Temple's bound for H₆⁵⁺ as a piece of the body-centred cubic lattice

Nuclei 1–6, each of charge 1, are fixed at (0,0,2), (1,1,1), (2,0,0), (2,2,0), (3,1,1) and (4,2,2), in units of 3/√3. An electron in ℝ³, at distances r₁, …, r₆ from them, has H = −½Δ − 1/r₁ − … − 1/r₆ in atomic units. We enclose its ground energy E from a trial function's mean ⟨H⟩ and variance σ².

Bounds are rounded outwards (lower ones down, upper ones up), and gaps come from the printed numbers. Each basis's ⟨H⟩ and Eckart's numerator are rounded up, and ρ and Eckart's denominator down.

The point group C₂ makes the sites within {1,6}, {2,5} and {3,4} equivalent. The distances, which the sums use unrounded, are
site | to 1 | to 2 | to 3 | to 4 | to 5 | to 6 | others' charge/distance, summed | ⟨H⟩ in its 1s orbital
1 | 0 | 3 | 4.90 | 6 | 5.74 | 7.75 | 1.01 | −1.50
2 | 3 | 0 | 3 | 3 | 3.46 | 5.74 | 1.46 | −1.95
3 | 4.90 | 3 | 0 | 3.46 | 3 | 6 | 1.33 | −1.82

The ground state has no node, so the group leaves it unchanged, and all trial functions below are invariant too. If ρ is at most the next level of that symmetry, then ⟨(H−E)(H−ρ)⟩ ≥ 0, so E ≥ ⟨H⟩ − σ²/(ρ − ⟨H⟩) once ⟨H⟩ < ρ. Birman–Schwinger with N Sturmian shells on each of the 6 sites and a bounded tail certifies these floors under the first three such levels:
N | lowest | second | third | time
2 | −3.58 | −3.56 | −3.55 | 20 ms
4 | −2.31 | −2.09 | −2.03 | 30 ms
6 | −2.16 | −1.81 | −1.64 | 70 ms
8 | −2.14 | −1.76 | −1.54 | 0.4 s
10 | −2.129 | −1.737 | −1.513 | 2.1 s
So take ρ = −1.74.

As a first trial function u, add up
e^(−0.4rᵢ²) + e^(−2.5rᵢ²) for i = 1,6;
e^(−0.08rᵢ²) + 10e^(−0.4rᵢ²) + 7e^(−2.5rᵢ²) for i = 2,5;
6e^(−0.4rᵢ²) + 4e^(−2.5rᵢ²) for i = 3,4.
With T = −½Δ and V = T − H, normalized u has ⟨T⟩ = 0.379, ⟨V⟩ = 2.444, ‖Tu‖² = 0.622, 2⟨Tu,Vu⟩ = 2.871 and ⟨V²⟩ = 6.783. So ⟨H⟩ is in [−2.066, −2.065] and σ² = ‖Hu‖² − ⟨H⟩² ≈ 0.622 − 2.871 + 6.783 − 4.267, from unrounded integrals, is at most 0.267, which gives E ≥ −2.066 − 0.267/0.325 ≥ −2.89.

Now give each site Gaussians with exponents 0.02×2.5ʲ, j = 0–31 for s, 1–10 for p, 1–6 for d and 2–4 for f, and keep their combinations of that symmetry; the interval integrals take 9.1 s. Temple uses the Ritz vector, and Lehmann's bound is Temple's maximized over the basis, which grows in j or in angular momentum, whichever gives the smaller σ². The split is the percentage of σ² within 0.12 of a site, from 0.12 to 1.2, and beyond 1.2 (uncertified).
basis | size | ⟨H⟩ | σ² ≤ | split | Temple | Lehmann | its gap/(−E)
s, j≤3 | 12 | −2.035 | 0.306 | 31/51/18 | −3.08 | −2.97 | 44%
s, j≤6 | 21 | −2.081 | 0.235 | 70/17/13 | −2.78 | −2.65 | 27%
s, j≤10 | 33 | −2.083 | 0.0869 | 46/19/35 | −2.34 | −2.30 | 10%
sp, j≤10 | 123 | −2.1201 | 0.0402 | 88/3/9 | −2.226 | −2.217 | 4.6%
sp, j≤15 | 138 | −2.1201 | 0.00841 | 44/13/43 | −2.143 | −2.141 | 0.98%
spd, j≤15 | 228 | −2.1220 | 0.00409 | 91/2/7 | −2.133 | −2.133 | 0.52%
spd, j≤20 | 243 | −2.12208 | 0.000758 | 49/11/40 | −2.1241 | −2.1239 | 0.086%
spdf, j≤20 | 306 | −2.12217 | 0.000407 | 92/2/6 | −2.1233 | −2.1233 | 0.053%
spdf, j≤25 | 321 | −2.122171 | 7.50×10⁻⁵ | 54/14/32 | −2.12237 | −2.12234 | 0.0080%
spdf, j≤31 | 339 | −2.1221715 | 3.93×10⁻⁵ | 13/26/61 | −2.122275 | −2.122247 | 0.0036%
In the last row Temple's bound is 3.93×10⁻⁵/0.382 ≈ 0.00010 under ⟨H⟩, and beats the Sturmian floor −2.129.

Raising the top exponent from 1.8×10⁶ to 1.8×10⁸ divides σ² by 5.4 and lifts Temple's bound by 0.00093, while the unrounded ⟨H⟩ moves by less than 10⁻⁹. A missing cusp costs variance in proportion to (charge × ψ)² at the site. The best ψ has |ψ| = 0.027 at {1,6}, |ψ| = 0.31 at {2,5} and |ψ| = 0.21 at {3,4}, which, counting every site, predicts shares of 1%, 68% and 31%; within 0.12 of the sites, the row spdf, j≤20 has <1%, 68% and 32% (rounded to total 100%).

Leaving out some of the 339 functions moves the two unrounded bounds as follows:
left out | ⟨H⟩ rises by | Lehmann falls by
j>10 | 6.9×10⁻⁶ | 0.084
exponents up to 0.05 | 1.2×10⁻⁷ | 1.0×10⁻⁶
p | 0.0017 | 0.014
d | 0.0011 | 0.0060
f | 9.0×10⁻⁵ | 0.00066
those on {1,6} | 0.00030 | 0.00063
those on {2,5} | 0.043 | 0.043
those on {3,4} | 0.018 | 0.012

The second level's floor from N = 2, −3.56, is under E itself and can't serve as ρ. With ρ = −2.09 from N = 4, Temple's last gap would be 0.0012 in place of 0.00010. Ignoring symmetry, ρ couldn't exceed the first excited level, about −1.871 (uncertified), which would widen the gap at least 1.5-fold. Lehmann's method with two levels under ρ = −1.52 gives E ≥ −2.122219. Its floor for the second level of this symmetry, with the second Ritz value, puts that level in [−1.72313, −1.72297], which is [0.39904, 0.39925] above E. By Eckart's inequality, at most (⟨H⟩ − E)/(ρ − E) ≤ 4.8×10⁻⁵/0.382 ≤ 0.00013 of the last Ritz vector's squared norm lies outside the true state. Altogether −2.122219 ≤ E ≤ −2.1221715.